Building the Kantorovich potential of three electrons on 11 sites of a square lattice

A finite lattice model has three electrons, at most one per site. The sites are A (1,0), B (2,0), C (0,1), D (1,1), E (2,1), F (0,2), G (1,2), H (2,2), J (3,2), K (1,3), L (2,3):

    A B
  C D E
  F G H J
    K L

The Coulomb pair energy 36/r is rounded to w = 36, 25, 18, 16, 13, 12, 11 at squared distances r² = 1, 2, 4, 5, 8, 9, 10. The mean occupations are ρ = A 0.2, B 0.2, C 0.2, D 0.4, E 0.4, F 0.2, G 0.4, H 0.4, J 0.2, K 0.2, L 0.2. A plan is a mixture of configurations (lists of occupied sites) with these means, and V is the least mean repulsion of any plan. No quantum state with these occupations has less.

The pair energies are
   B  C  D  E  F  G  H  J  K  L
A 36 25 36 25 16 18 16 13 12 11
B    16 25 36 13 16 18 16 11 12
C       36 18 36 25 16 11 16 13
D          36 25 36 25 16 18 16
E             16 25 36 25 16 18
F                36 18 12 25 16
G                   36 18 36 25
H                      36 25 36
J                         16 25
K                            36

Given any potential u on the sites, call a configuration's repulsion minus its sum of u its net energy. If c is the lowest of the 165 net energies, averaging gives V ≥ c + Σ u_i ρ_i. Start from the Hartree potential Σ_{j≠i} w_ij ρ_j, rounded: u = A 61, B 59, C 61, D 73, E 70, F 62, G 74, H 72, J 57, K 61, L 61. The lowest is AFH, with c = 50 − 61 − 62 − 72 = −145, so V ≥ −145 + 200 = 55.

If every lowest configuration has at most k electrons in a set S, but ρ(S) > k, raising u on S by δ gains δ(ρ(S) − k), until a fuller configuration ties. Each step scans many sets for an S with a large gain. It lists the configurations that are lowest, then one that ties with them soonest and its present net energy. A site written twice counts double, and is raised by 2δ.
1. S = DEGH has ρ = 1.6 but gets 1 from AFH. DFH has 2 there, at 68 − 73 − 62 − 72 = −139, so δ = 6. Now u = (61, 59, 61, 79, 76, 62, 80, 78, 57, 61, 61), c = −151, V ≥ 58.6.
2. S = BEGJK has ρ = 1.4 but gets none from AFH, DFH. AEG has 2 there, at 68 − 61 − 76 − 80 = −149, so δ = 2/2 = 1. Now u = (61, 60, 61, 79, 77, 62, 81, 78, 58, 62, 61), c = −151, V ≥ 60.
3. S = BDEJ has ρ = 1.2 but gets at most 1 from AEG, AFH, AGJ, BFH, CEG, DFH, DHK, EGL. BDH has 2 there, at 68 − 60 − 79 − 78 = −149, so δ = 2. Now u = (61, 62, 61, 81, 79, 62, 81, 78, 60, 62, 61), c = −153, V ≥ 60.4.
4. S = AABCCDFKLL has ρ = 2.2 but gets at most 2 from AEG, AGJ, BDH, BFH, BGJ, CEG, DFH, DHK, DJK, EGL. CEL has 4 there, at 49 − 61 − 79 − 61 = −152, so δ = 1/2 = 0.5. Now u = (62, 62.5, 62, 81.5, 79, 62.5, 81, 78, 60, 62.5, 62), c = −154, V ≥ 60.5.

The lowest configurations can now be mixed into ρ, and such a plan attains the bound:
probability | configuration | repulsion | sum of u
0.1 | AEG | 25 + 18 + 25 = 68 | 222
0.1 | AGJ | 18 + 13 + 18 = 49 | 203
0.1 | BDH | 25 + 18 + 25 = 68 | 222
0.1 | BFH | 13 + 18 + 18 = 49 | 203
0.1 | CEG | 18 + 25 + 25 = 68 | 222
0.1 | CEL | 18 + 13 + 18 = 49 | 203
0.1 | DFH | 25 + 25 + 18 = 68 | 222
0.1 | DHK | 25 + 18 + 25 = 68 | 222
0.1 | DJK | 16 + 18 + 16 = 50 | 204
0.1 | EGL | 25 + 18 + 25 = 68 | 222
Hence V = 0.1·68 + 0.1·49 + 0.1·68 + 0.1·49 + 0.1·68 + 0.1·49 + 0.1·68 + 0.1·68 + 0.1·50 + 0.1·68 = 60.5, which is 39.22 below the mean field, Σ_{i<j} w_ij ρ_i ρ_j = 99.72. Relative to that 39.22, the gap was 14% initially, 4.8% after step 1, 1.3% after step 2 and 0.25% after step 3.

Since c doesn't depend on ρ, the same u is a tangent bound for every other density:
charge moved | tangent bound | exact | an optimal plan
0.2 from A to G | 60.5 + 0.2·19 = 64.3 | 64.4 | 0.2 BGJ + 0.2 CEG + 0.2 DFH + 0.2 DHK + 0.2 EGL
0.2 from C to E | 60.5 + 0.2·17 = 63.9 | 64.4 | 0.2 AEG + 0.2 BDH + 0.2 DHK + 0.2 EFL + 0.2 EGJ
0.2 from K to C | 60.5 − 0.2·0.5 = 60.4 | 60.4 | 0.2 AGJ + 0.2 BDH + 0.2 CEG + 0.2 CEL + 0.2 DFH
0.4 from E to F | 60.5 − 0.4·16.5 = 53.9 | 58.4 | 0.2 AFH + 0.2 BGK + 0.2 CGJ + 0.2 DFH + 0.2 DFL